Magnetization curves of an Ising model on the body-centred tetragonal lattice, with J₁, J₂, J₃, J₄ and J₅

The infinite body-centred tetragonal lattice consists of the integer points (x, y, z) with all three coordinates even or all odd, with metric R² = x² + y² + 3z². Each site has a spin σ = ±1, and H = Σ J σᵢσⱼ, counting each pair once, with couplings labelled by symmetry class.

class | R² | example | pairs per site
1 | 4 | (0,0,0) to (2,0,0) | 2
2 | 5 | (0,0,0) to (1,1,1) | 4
3 | 8 | (0,0,0) to (2,2,0) | 2
4 | 12 | (0,0,0) to (0,0,2) | 1
5 | 13 | (0,0,0) to (3,1,1) | 8

Bound the least energy per site E₀ at each magnetization M from 0 to 1, for (J₁, J₂, J₃, J₄, J₅) = (−5, 1, 3, 3, 2), (6, 2, −1, 2, 3), (6, 4, 1, −2, −1), (20, 8, 7, 2, −1) and (20, 13, 3, 22, 13).

With spatial averages M = ⟨σ⟩ and C = ⟨σᵢσⱼ⟩, the energy per site is E = 2J₁C₁ + 4J₂C₂ + 2J₃C₃ + J₄C₄ + 8J₅C₅. An inequality that holds in every state of a small cluster can be averaged over all the cluster's symmetry images. That makes it a linear constraint on these moments in any configuration, periodic or not. Below, a, b, c, … are the values on a cluster's sites, in order, and brackets give the classes of their pairs. Coexisting domains of two structures attain the chord between their points (M, E). Kanamori's method proves a chord to be E₀ by writing E minus the chord as a sum of nonnegative terms.

For (−5, 1, 3, 3, 2), E = −10C₁ + 4C₂ + 6C₃ + 3C₄ + 16C₅. A search of periodic cells suggests these structures, with moments (M, C₁, C₂, C₃, C₄, C₅):
I: σ = −1 only where x ≡ 0 mod 2 (2-site cell); (0, 1, −1, 1, 1, −1); E = −21
II: σ = −1 only where z ≡ 0 mod 3 (3-site cell); (1/3, 1, −1/3, 1, −1/3, −1/3); E = −35/3
III: σ = −1 only at (0,0,0), with periods (0,2,0), (4,0,0), (2,0,2) (4-site cell); (1/2, 1/2, 0, 0, 0, 0); E = −5
IV: σ = +1 everywhere; (1, 1, 1, 1, 1, 1); E = 19

On the pair a (0,0,0), b (3,1,1) [in class 5], L₁ = ⟨(1−a)(1−b)⟩ = 1 − 2M + C₅ ≥ 0.
On the triangle a (0,0,0), b (1,1,1), c (0,0,2) [ab, bc in class 2; ac in 4], ⟨(a+b+c)²⟩ = 3 + 4C₂ + 2C₄ ≥ 1, as the sum is odd, so L₂ = 1 + 2C₂ + C₄ ≥ 0.
On the rhombus a (0,0,0), b (−1,−1,1), c (1,1,1), d (0,0,2) [ab, ac, bd, cd in 2; bc in 3; ad in 4], ⟨(a+b+c+d−1)²⟩ = 5 − 8M + 8C₂ + 2C₃ + 2C₄ ≥ 1, so L₃ = 2 − 4M + 4C₂ + C₃ + C₄ ≥ 0.
On the tetrahedron a (0,−2,0), b (−2,0,0), c (0,0,0), d (1,1,1) [ac, bc in 1; cd in 2; ab in 3; ad, bd in 5], ⟨(a+b−c+d−1)²⟩ = 5 − 4M − 4C₁ − 2C₂ + 2C₃ + 4C₅ ≥ 1, so L₄ = 2 − 2M − 2C₁ − C₂ + C₃ + 2C₅ ≥ 0.
Chord I–II is exact, as E − (28M − 21) = 6L₁ + (3/2)L₂ + (3/2)L₃ + 5L₄ + (1/2)(1 − C₃) ≥ 0.
On (0,0,0), (0,0,2) [in class 4], L₅ = ⟨(1−a)(1−b)⟩ = 1 − 2M + C₄ ≥ 0.
On (0,0,0), (1,1,1) [in class 2], L₆ = ⟨(1−a)(1−b)⟩ = 1 − 2M + C₂ ≥ 0.
Chord II–III is exact, as E − (40M − 25) = 6L₁ + L₃ + 5L₄ + 2L₅ + 5L₆ ≥ 0.
On (0,0,0), (2,2,0) [in class 3], L₇ = ⟨(1−a)(1−b)⟩ = 1 − 2M + C₃ ≥ 0.
Chord III–IV is exact, as E − (48M − 29) = 6L₁ + 5L₄ + 3L₅ + 9L₆ + L₇ ≥ 0.

So in a field, with energy E − hM, M = 0 for 0 < h < 28, M = 1/3 for 28 < h < 40, M = 1/2 for 40 < h < 48 and M = 1 for h > 48. A linear program at fixed M also bounds E₀, starting from the range that the one-site moment leaves each term alone (Fréchet's inequalities). The table gives its bound at the M of I, II and III as larger clusters are admitted, and the worst gap there, relative to the 21 by which I beats a random arrangement with the same M, which has E = 0.

M | 0 | 1/3 | 1/2 | gap
each term alone (Fréchet) | −39 | −59/3 | −10 | 86%
plus L on ≤ 3 sites | −35 | −59/3 | −10 | 67%
plus L on ≤ 4 sites | −21 | −35/3 | −5 | 0

For (6, 2, −1, 2, 3), E = 12C₁ + 8C₂ − 2C₃ + 2C₄ + 24C₅. The candidates are:
I: M = 0, E = −20
V: σ = −1 only where x + y + z ≡ 0 mod 4 (4-site cell); (1/2, 0, 0, 1, 0, 0); E = −2
IV: M = 1, E = 44

On (−2,0,0), (0,2,0), (1,1,1) [bc in 2; ab in 3; ac in 5], (a−b+c)² ≥ 1 gives L₈ = 1 − C₂ − C₃ + C₅ ≥ 0.
On the tetrahedron a (0,0,0), b (0,2,0), c (1,1,1), d (3,1,1) [ab, cd in 1; ac, bc in 2; ad, bd in 5], ⟨(a+b+c+d−1)²⟩ = 5 − 8M + 4C₁ + 4C₂ + 4C₅ ≥ 1, so L₉ = 1 − 2M + C₁ + C₂ + C₅ ≥ 0.
On the tetrahedron a (3,1,−1), b (0,0,0), c (0,2,0), d (3,1,1) [bc in 1; ad in 4; ab, ac, bd, cd in 5], ⟨(a+b+c+d−1)²⟩ = 5 − 8M + 2C₁ + 2C₄ + 8C₅ ≥ 1, so L₁₀ = 2 − 4M + C₁ + C₄ + 4C₅ ≥ 0.
Chord I–V is exact, as E − (36M − 20) = 4L₁ + 2L₈ + 10L₉ + 2L₁₀ ≥ 0.
On (0,0,0), (2,0,0) [in class 1], L₁₁ = ⟨(1−a)(1−b)⟩ = 1 − 2M + C₁ ≥ 0.
Chord V–IV is exact, as E − (92M − 48) = 24L₁ + 2L₅ + 8L₆ + 12L₁₁ + 2(1 − C₃) ≥ 0.
So M = 0 for 0 < h < 36, M = 1/2 for 36 < h < 92 and M = 1 for h > 92. At M = 0 the linear program's bound, with Fréchet's inequalities always kept, drops from −20 to −32 without L₉ and −28 without L₁₀. No other single L matters there.

For (6, 4, 1, −2, −1), E = 12C₁ + 16C₂ + 2C₃ − 2C₄ − 8C₅. The candidates are:
VI: σ = −1 only where 3x − y ≡ 0, 2 mod 8 (4-site cell); (0, 0, −1/2, 0, 1, 1/2); E = −14
VII: σ = −1 only where 2x + y ≡ 0, 2 mod 5 (5-site cell); (1/5, −1/5, −1/5, −1/5, 1, 2/5); E = −56/5
VIII: σ = −1 only where 3x − y ≡ 0 mod 8 (4-site cell); (1/2, 0, 0, 1/2, 1, 1/2); E = −5
IX: σ = −1 only where 2x + y ≡ 0 mod 5 (5-site cell); (3/5, 1/5, 1/5, 1/5, 1, 3/5); E = −4/5
IV: M = 1, E = 20

On (0,0,0), (3,1,1), (1,3,1) [bc in 3; ab, ac in 5], (b+c−a)² ≥ 1 gives L₁₂ = 1 + C₃ − 2C₅ ≥ 0.
On (0,0,0), (0,2,0), (3,1,1) [ab in 1; ac, bc in 5], (a+b−c)² ≥ 1 gives L₁₃ = 1 + C₁ − 2C₅ ≥ 0.
On the tetrahedron a (0,0,0), b (2,0,0), c (1,−1,1), d (1,1,1) [ab, cd in 1; ac, ad, bc, bd in 2], ⟨(a+b+c+d−1)²⟩ = 5 − 8M + 4C₁ + 8C₂ ≥ 1, so L₁₄ = 1 − 2M + C₁ + 2C₂ ≥ 0.
On a (0,0,0), b (2,0,0), c (0,2,0), d (2,2,0), e (1,1,1) [ab, ac, bd, cd in 1; ae, be, ce, de in 2; ad, bc in 3], ⟨(a+b+c+d+e)²⟩ = 5 + 8C₁ + 8C₂ + 4C₃ ≥ 1, so L₁₅ = 1 + 2C₁ + 2C₂ + C₃ ≥ 0.
Chord VI–VII is exact, as E − (14M − 14) = L₁₂ + 3L₁₃ + 7L₁₄ + L₁₅ + 2(1 − C₄) ≥ 0.
On the sites of L₁₅, ⟨(a+b+c+d+e−2)²⟩ = 9 − 20M + 8C₁ + 8C₂ + 4C₃ ≥ 1, so L₁₆ = 2 − 5M + 2C₁ + 2C₂ + C₃ ≥ 0.
On a (0,0,0), b (2,0,0), c (0,2,0), d (2,2,0), e (−1,−1,1), f (1,−1,1), g (−1,1,1), k (1,1,1), add these lines, whose means follow the arrows:
  −(b + c + d + e + f + g) − 2(a + k) → −10M
  bd + cd + ef + eg → 4C₁
  ae + af + ag + ak + bk + ck + dk → 7C₂
  bc + fg → 2C₃
  −(be + bg + ce + cf + df + dg) → −6C₅
Over 2⁸ states the least sum is −7, so L₁₇ = 7 − 10M + 4C₁ + 7C₂ + 2C₃ − 6C₅ ≥ 0.
Chord VII–VIII is exact, as E − ((62/3)M − 46/3) = (8/3)L₁₃ + (16/3)L₁₄ + (10/9)L₁₆ + (4/9)L₁₇ + 2(1 − C₄) ≥ 0.
Chord VIII–IX is exact, as E − (42M − 26) = 12L₆ + 4L₁₁ + 4L₁₃ + 2L₁₆ + 2(1 − C₄) ≥ 0.
Chord IX–IV is exact, as E − (52M − 32) = 16L₆ + 10L₁₁ + 2L₁₂ + 2L₁₃ + 2(1 − C₄) ≥ 0.
So M = 0 for 0 < h < 14, M = 1/5 for 14 < h < 62/3, M = 1/2 for 62/3 < h < 42, M = 3/5 for 42 < h < 52 and M = 1 for h > 52. At M = 0 the linear program's bound drops from −14 to −128/9 without L₁₂, −56/3 without L₁₃, −56/3 without L₁₄ and −15 without L₁₅. No other single L matters there.

For (20, 8, 7, 2, −1), E = 40C₁ + 32C₂ + 14C₃ + 2C₄ − 8C₅. The candidates are:
X: σ = −1 only where x + y + z ≡ 0, 1 mod 4 (4-site cell); (0, −1, 0, 1, −1, 0); E = −28
XI: σ = −1 only where x + y + z ≡ 0 mod 3 (3-site cell); (1/3, −1/3, 0, 1/3, −1/3, 1/3); E = −12
IX: M = 3/5, E = 72/5
XII: σ = −1 only where x − 4y + z ≡ 0 mod 12 (6-site cell); (2/3, 1/3, 1/3, 1/3, 1/3, 7/12); E = 74/3
IV: M = 1, E = 80

On the square a (0,0,0), b (2,0,0), c (0,2,0), d (2,2,0) [ab, ac, bd, cd in 1; ad, bc in 3], ⟨(a+b+c+d−1)²⟩ = 5 − 8M + 8C₁ + 4C₃ ≥ 1, so L₁₈ = 1 − 2M + 2C₁ + C₃ ≥ 0.
On the octahedron a (1,1,−1), b (0,0,0), c (2,0,0), d (0,2,0), e (2,2,0), f (1,1,1) [bc, bd, ce, de in 1; ab, ac, ad, ae, bf, cf, df, ef in 2; be, cd in 3; af in 4], ⟨(a+b+c+d+e+f−1)²⟩ = 7 − 12M + 8C₁ + 16C₂ + 4C₃ + 2C₄ ≥ 1, so L₁₉ = 3 − 6M + 4C₁ + 8C₂ + 2C₃ + C₄ ≥ 0.
Chord X–XI is exact, as E − (48M − 28) = 4L₁₃ + 8L₁₄ + 10L₁₈ + 2L₁₉ ≥ 0.
On the sites of L₁₉, ⟨(a+b+c+d+e+f−3)²⟩ = 15 − 36M + 8C₁ + 16C₂ + 4C₃ + 2C₄ ≥ 1, so L₂₀ = 7 − 18M + 4C₁ + 8C₂ + 2C₃ + C₄ ≥ 0.
On a (0,0,0), b (2,0,0), c (0,2,0), d (2,2,0), e (−1,−1,1), f (1,−1,1), g (−1,1,1), add:
  −2(a + b + c + d) → −8M
  2(ab + ac + bd + cd) + ef + eg → 10C₁
  −(bf + cg) − 2ae → −4C₂
  2bc → 2C₃
  −(bg + cf + df + dg) − 2(be + ce) → −8C₅
Over 2⁷ states the least sum is −8, so L₂₁ = 4 − 4M + 5C₁ − 2C₂ + C₃ − 4C₅ ≥ 0.
Chord XI–IX is exact, as E − (99M − 45) = 7L₁₁ + 2L₁₃ + 9L₁₆ + 2L₂₀ + L₂₁ ≥ 0.
On a (0,0,0), b (2,0,0), c (−1,−1,1), d (3,−1,1), e (−1,1,1), f (3,1,1), g (1,3,1), k (0,0,2), l (2,0,2), add:
  −(e + f) − 2(c + d + g) → −8M
  2(ce + df) → 4C₁
  ac + bd + ck + dl → 4C₂
  2(eg + fg) → 4C₃
  ak + bl → 2C₄
  −(ad + ag + bc + bg + cl + dk + gk + gl) − 2(af + be + el + fk) → −16C₅
  cg + dg − (cf + de) → 0, in a further class 7, with R² = 20
Over 2⁹ states the least sum is −10, so L₂₂ = 5 − 4M + 2C₁ + 2C₂ + 2C₃ + C₄ − 8C₅ ≥ 0.
Chord IX–XII is exact, as E − (154M − 78) = 22L₆ + 10L₇ + 34L₁₁ + L₂₀ + L₂₂ ≥ 0.
Chord XII–IV is exact, as E − (166M − 86) = L₅ + 30L₆ + 12L₇ + 38L₁₁ + L₂₂ ≥ 0.
So M = 0 for 0 < h < 48, M = 1/3 for 48 < h < 99, M = 3/5 for 99 < h < 154, M = 2/3 for 154 < h < 166 and M = 1 for h > 166.

For (20, 13, 3, 22, 13), E = 40C₁ + 52C₂ + 6C₃ + 22C₄ + 104C₅. The candidates are:
I: M = 0, E = −88
XIII: σ = −1 only at (0,0,0), (2,0,0), (0,2,0), with periods (4,0,0), (0,4,0), (2,2,2) (8-site cell); (1/4, 1/2, −1/2, 1/2, 1/2, −1/2); E = −44
V: M = 1/2, E = 6
XIV: σ = −1 only at (0,0,0), with periods (4,0,0), (0,4,0), (2,2,2) (8-site cell); (3/4, 1/2, 1/2, 1/2, 1/2, 1/2); E = 112
IV: M = 1, E = 224

Chord I–XIII is exact, as E − (176M − 88) = 16L₁ + 6L₃ + 4L₆ + 24L₉ + 16L₁₀ ≥ 0.
On a (1,1,−1), b (−2,0,0), c (0,0,0), d (−2,2,0), e (0,2,0), f (1,1,1), add:
  −3(b + c + d + e) − 5(a + f) → −22M
  bc + bd + ce + de → 4C₁
  2(ac + ae + cf + ef) → 8C₂
  be + cd → 2C₃
  3af → 3C₄
  2(ab + ad + bf + df) → 8C₅
Over 2⁶ states the least sum is −9, so L₂₃ = 9 − 22M + 4C₁ + 8C₂ + 2C₃ + 3C₄ + 8C₅ ≥ 0.
Chord XIII–V is exact, as E − (200M − 94) = 13L₁ + 13L₆ + 15L₉ + 13L₁₀ + 3L₂₃ ≥ 0.
On a (0,−2,0), b (2,−2,0), c (0,0,0), d (2,0,0), e (0,2,0), f (2,2,0), g (−1,−1,1), k (1,−1,1), l (3,−1,1), m (−1,1,1), o (1,1,1), p (3,1,1), add:
  −6(a + b + e + f + g + l + m + p) − 10(c + d + k + o) → −88M
  2(cd + ko) + ab + ac + bd + ce + df + ef + gk + gm + kl + lp + mo + op → 16C₁
  2(ck + co + dk + do) + ag + ak + bk + bl + cg + cm + dl + dp + em + eo + fo + fp → 20C₂
  ad + bc + cf + de + go + km + kp + lo → 8C₃
  al + am + ao + bg + bo + bp + cl + cp + dg + dm + eg + ek + ep + fk + fl + fm → 16C₅
Over 2¹² states the least sum is −36, so L₂₄ = 9 − 22M + 4C₁ + 5C₂ + 2C₃ + 4C₅ ≥ 0.
Chord V–XIV is exact, as E − (424M − 206) = 92L₁ + 22L₅ + 37L₆ + 28L₁₁ + 3L₂₄ ≥ 0.
Chord XIV–IV is exact, as E − (448M − 224) = 104L₁ + 22L₅ + 52L₆ + 6L₇ + 40L₁₁ ≥ 0.
So M = 0 for 0 < h < 176, M = 1/4 for 176 < h < 200, M = 1/2 for 200 < h < 424, M = 3/4 for 424 < h < 448 and M = 1 for h > 448. At M = 0 the linear program's bound drops from −88 to −1028/9 without L₁₀. No other single L matters there.

The searches whose results were kept took 0.8 s, with candidate clusters and inequalities already listed.